Lattice gas on the oblique lattice, with a hard core, V₂, V₃ and V₄

The infinite oblique lattice consists of the integer points (x, y), with metric R² = 3x² + 2xy + 4y². Each site has an occupation n = 0 or 1, and H = Σ V nᵢnⱼ, counting each pair once, with couplings labelled by symmetry class. No two particles may form a pair of class 1.

class | R² | example | pairs per site
1 | 3 | (0,0) to (1,0) | 1
2 | 4 | (0,0) to (0,1) | 1
3 | 5 | (1,0) to (0,1) | 1
4 | 9 | (0,0) to (1,1) | 1

Bound the least energy per site E₀ at each density θ from 0 to close packing, for (V₂, V₃, V₄) = (12, 7, −5), (12, 1, 5), (6, 3, 2) and (10, 9, 2).

With spatial averages θ = ⟨n⟩ and P = ⟨nᵢnⱼ⟩, the energy per site is E = V₂P₂ + V₃P₃ + V₄P₄. An inequality that holds in every state of a small cluster can be averaged over all the cluster's symmetry images. That makes it a linear constraint on these moments in any configuration, periodic or not. Below, a, b, c, … are the values on a cluster's sites, in order, and brackets give the classes of their pairs. Coexisting domains of two structures attain the chord between their points (θ, E). Kanamori's method proves a chord to be E₀ by writing E minus the chord as a sum of nonnegative terms.

For (12, 7, −5), E = 12P₂ + 7P₃ − 5P₄. A search of periodic cells suggests these structures, with moments (θ, P₂, P₃, P₄):
I: the empty lattice; (0, 0, 0, 0); E = 0
II: particles only where x − y ≡ 0 mod 3 (3-site cell); (1/3, 0, 0, 1/3); E = −5/3
III: particles only where x + y ≡ 0 mod 2 (2-site cell); (1/2, 0, 1/2, 1/2); E = 1

On the pair a (0,0), b (1,1) [in class 4], L₁ = ⟨b(1−a)⟩ = θ − P₄ ≥ 0.
Chord I–II is exact, as E + 5θ = 5L₁ + 12P₂ + 7P₃ ≥ 0.
On the triangle a (0,0), b (1,0), c (0,1) [ab excluded; ac in class 2; bc in 3], the integer N = a+b+c has ⟨N⟩ = 3θ and ⟨N²⟩ = 3θ + 2P₂ + 2P₃, so (N−1)(N−2) ≥ 0 gives L₂ = 1 − 3θ + P₂ + P₃ ≥ 0.
Chord II–III is exact, as E − (16θ − 7) = 5L₁ + 7L₂ + 5P₂ ≥ 0.
On (0,0), (1,0) [excluded], L₃ = ⟨(1−a)(1−b)⟩ = 1 − 2θ ≥ 0.
Also 1/2 − θ = (1/2)L₃, so III is close-packed.

So at chemical potential μ the ground state has θ = 1/3 for −5 < μ < 16. A linear program at fixed θ also bounds E₀, starting from the range that the one-site moment leaves each term alone (Fréchet's inequalities). The table gives its bound at the θ of II and III as larger clusters are admitted, and the worst gap there, relative to |E| = 5/3 of II.

θ | 1/3 | 1/2 | gap
each term alone (Fréchet) | −5/3 | −5/2 | 210%
plus L on ≤ 2 sites | −5/3 | −5/2 | 210%
plus L on ≤ 3 sites | −5/3 | 1 | 0

For (12, 1, 5), E = 12P₂ + P₃ + 5P₄. The candidates are:
I: θ = 0, E = 0
IV: particles only where 2x + y ≡ 0 mod 4 (4-site cell); (1/4, 0, 0, 0); E = 0
V: particles only where x + y ≡ 0 mod 3 (3-site cell); (1/3, 0, 1/3, 0); E = 1/3
III: θ = 1/2, E = 3

Chord I–IV is exact, as E = 12P₂ + P₃ + 5P₄ ≥ 0.
On the parallelogram a (0,0), b (1,0), c (0,1), d (1,1) [ab, cd excluded; ac, bd in 2; bc in 3; ad in 4], N = a+b+c+d has ⟨N⟩ = 4θ and ⟨N²⟩ = 4θ + 4P₂ + 2P₃ + 2P₄, so (N−1)(N−2) ≥ 0 gives L₄ = 1 − 4θ + 2P₂ + P₃ + P₄ ≥ 0.
Chord IV–V is exact, as E − (4θ − 1) = L₄ + 10P₂ + 4P₄ ≥ 0.
On (1,0), (0,1) [in class 3], L₅ = ⟨a(1−b)⟩ = θ − P₃ ≥ 0.
Chord V–III is exact, as E − (16θ − 5) = 5L₄ + 4L₅ + 2P₂ ≥ 0.
So θ = 1/4 for 0 < μ < 4 and θ = 1/3 for 4 < μ < 16. At θ = 1/2 the linear program's bound, with Fréchet's inequalities always kept, drops from 3 to 1/2 without L₄. No other single L matters there.

For (6, 3, 2), E = 6P₂ + 3P₃ + 2P₄. The candidates are:
I: θ = 0, E = 0
IV: θ = 1/4, E = 0
II: θ = 1/3, E = 2/3
III: θ = 1/2, E = 5/2

Chord I–IV is exact, as E = 6P₂ + 3P₃ + 2P₄ ≥ 0.
Chord IV–II is exact, as E − (8θ − 2) = 2L₄ + 2P₂ + P₃ ≥ 0.
Chord II–III is exact, as E − (11θ − 3) = L₁ + 3L₄ ≥ 0.
So θ = 1/4 for 0 < μ < 8 and θ = 1/3 for 8 < μ < 11. At θ = 1/2 the linear program's bound drops from 5/2 to 3/2 without L₄. No other single L matters there.

For (10, 9, 2), E = 10P₂ + 9P₃ + 2P₄. The candidates are:
I: θ = 0, E = 0
IV: θ = 1/4, E = 0
II: θ = 1/3, E = 2/3
VI: particles only where x ≡ 0 mod 2 (2-site cell); (1/2, 1/2, 0, 0); E = 5

Chord I–IV is exact, as E = 10P₂ + 9P₃ + 2P₄ ≥ 0.
Chord IV–II is exact, as E − (8θ − 2) = 2L₄ + 6P₂ + 7P₃ ≥ 0.
Chord II–VI is exact, as E − (26θ − 8) = 6L₂ + 2L₄ + P₃ ≥ 0.
So θ = 1/4 for 0 < μ < 8 and θ = 1/3 for 8 < μ < 26. At θ = 1/2 the linear program's bound drops from 5 to 7/2 without L₂ and 9/2 without L₄. No other single L matters there.

The searches whose results were kept took 0.6 s.